The head of the 2 ← 0 band of ²³Na⁷²Ge

For the ⁴Σ⁻ state of ²³Na⁷²Ge, with electron spin ignored, let ρ = r/(2.723 Å) > 0 be the scaled bond length and z = 1 − 1/ρ. At rotational quantum number J, in cm⁻¹,

H_J = 0.1305(−d²/dρ² + J(J + 1)/ρ²) + V, V = 90100z² − 66000z³ − 20000z⁴ − 221000z⁵ + 1700000z⁶.

The constant B = 0.1305 belongs to the reduced mass 17.421 u. V was fitted to CCSD(T)/def2-TZVPP energies from 2.40 to 3.30 Å (rms error 1 cm⁻¹ about its unrounded minimum) and made to keep a single well outside that range; the rounded numbers define H_J.

Its eigenvalues are E(v, J), v = 0, 1, …. The R branch has lines R(J) = E(2, J + 1) − E(0, J). Find a J at which they stop rising and turn back, and prove it. All claims are about this model, not about experiment.

Bounds, including derived ones, are rounded outwards (lower ones down, upper ones up). Widths come from the rounded bounds, not all of which are printed.

An uncertified grid solution has rotational constants B₀ = 0.130090 and B₂ = 0.128448. With m = J + 1 the lines are then near 428.71 + 0.258538m − 0.001642m², highest at J ≈ 77.7. The centrifugal term −4Dm³, with D = 0.1305²/90100 = 1.89×10⁻⁷, moves this to 73.9, and the grid's own lines peak at J = 75. A proof needs opposite signs for

R(75) − R(74) = E(2, 76) − E(2, 75) − E(0, 75) + E(0, 74),
R(76) − R(75) = E(2, 77) − E(2, 76) − E(0, 76) + E(0, 75).

Upper bounds alone decide neither. Sharp lower bounds up to v = 2 need a rough one on v = 3. Sturm's theorem gives V ≥ 75400z² on z < 1. This Kratzer potential has the exact levels 75400·(1 − g/n²), with g = 75400/0.1305 = 577777.778 and n = v + ½ + √(g + (J + ½)²). Hence E(3, 74) ≥ 1397.2 (n = 767.259143), E(3, 75) ≥ 1416.1 (n = 767.357335), E(3, 76) ≥ 1435.3 (n = 767.456823) and E(3, 77) ≥ 1454.7 (n = 767.557608).

At J = 76, the 3 functions ρ^(821.6 + k) exp(−810ρ), k = 0, 1, 2, have Ritz values θ = 863.106, 1073.545, 1282.341, rounded up. The residuals (H − θᵢ)φᵢ of the Ritz vectors have the Gram matrix

G ≈ [6.139, −2.988, 1.258; −2.988, 24.71, −12.14; 1.258, −12.14, 60.92].

The distances to 1435.3 are d = 572.2, 361.8, 153.0. Lehmann's lower bounds are the eigenvalues of the matrix form of Temple's formula,

θᵢδᵢⱼ − Gᵢⱼ/√(dᵢdⱼ) ≈ [863.095, 0.007, −0.004; 0.007, 1073.477, 0.052; −0.004, 0.052, 1281.943],

namely E(0, 76) ≥ 863.095, E(1, 76) ≥ 1073.476 and E(2, 76) ≥ 1281.942.

The table's first two rows take their upper bounds from ρ^821.6 to ρ^823.6, times exp(−810ρ), and each later row adds one power at either end. Widths of enclosures are relative to 2B = 0.261, the spacing of lines near the band's origin. Bounds that are not printed are kept to 7 decimals. Lehmann's times leave out optimizing the Kratzer potential and the exponents.

lower bounds | width of E(0, 76) | width of E(2, 76) | R(75) − R(74) | R(76) − R(75) | time
Kratzer | 3610% | 15400% | [−50, 50] | [−50, 50] | 300 ms
Lehmann, 3 functions | 4.2% | 153% | [−0.43, 0.42] | [−0.43, 0.42] | 30 ms
Lehmann, 5 functions | 0.0018% | 143% | [−0.38, 0.38] | [−0.38, 0.37] | 20 ms
Lehmann, 7 functions | 7.7×10⁻⁵% | 0.073% | [0.00005, 0.00044] | [−0.00348, −0.00309] | 30 ms
Lehmann, 9 functions | 3.8×10⁻⁵% | 0.00061% | [0.0002414, 0.0002444] | [−0.0032905, −0.0032866] | 40 ms
Lehmann, 11 functions | 3.8×10⁻⁵% | 3.8×10⁻⁵% | [0.0002428, 0.0002433] | [−0.0032885, −0.0032880] | 50 ms

Both signs are first decided with 7 functions. The last row gives

J | E(0, J) | E(2, J + 1) | R(J)
74 | [824.4567953, 824.4567954] | [1263.0506271, 1263.0506272] | [438.5938317, 438.5938319]
75 | [843.6528600, 843.6528602] | [1282.2469349, 1282.2469350] | [438.5940747, 438.5940750]
76 | [863.0962630, 863.0962631] | [1301.6870496, 1301.6870497] | [438.5907865, 438.5907867]

So the R branch of ²³Na⁷²Ge turns back at J = 75, about 9.88 cm⁻¹ above the band's origin. The rigid estimate 77.7 is 3 lines too late, and the corrected one, 73.9, is 1 line too early.

Gaps and ratios use the printed bounds unless stated. Intermediate decimals and uncertified values are each rounded from full precision.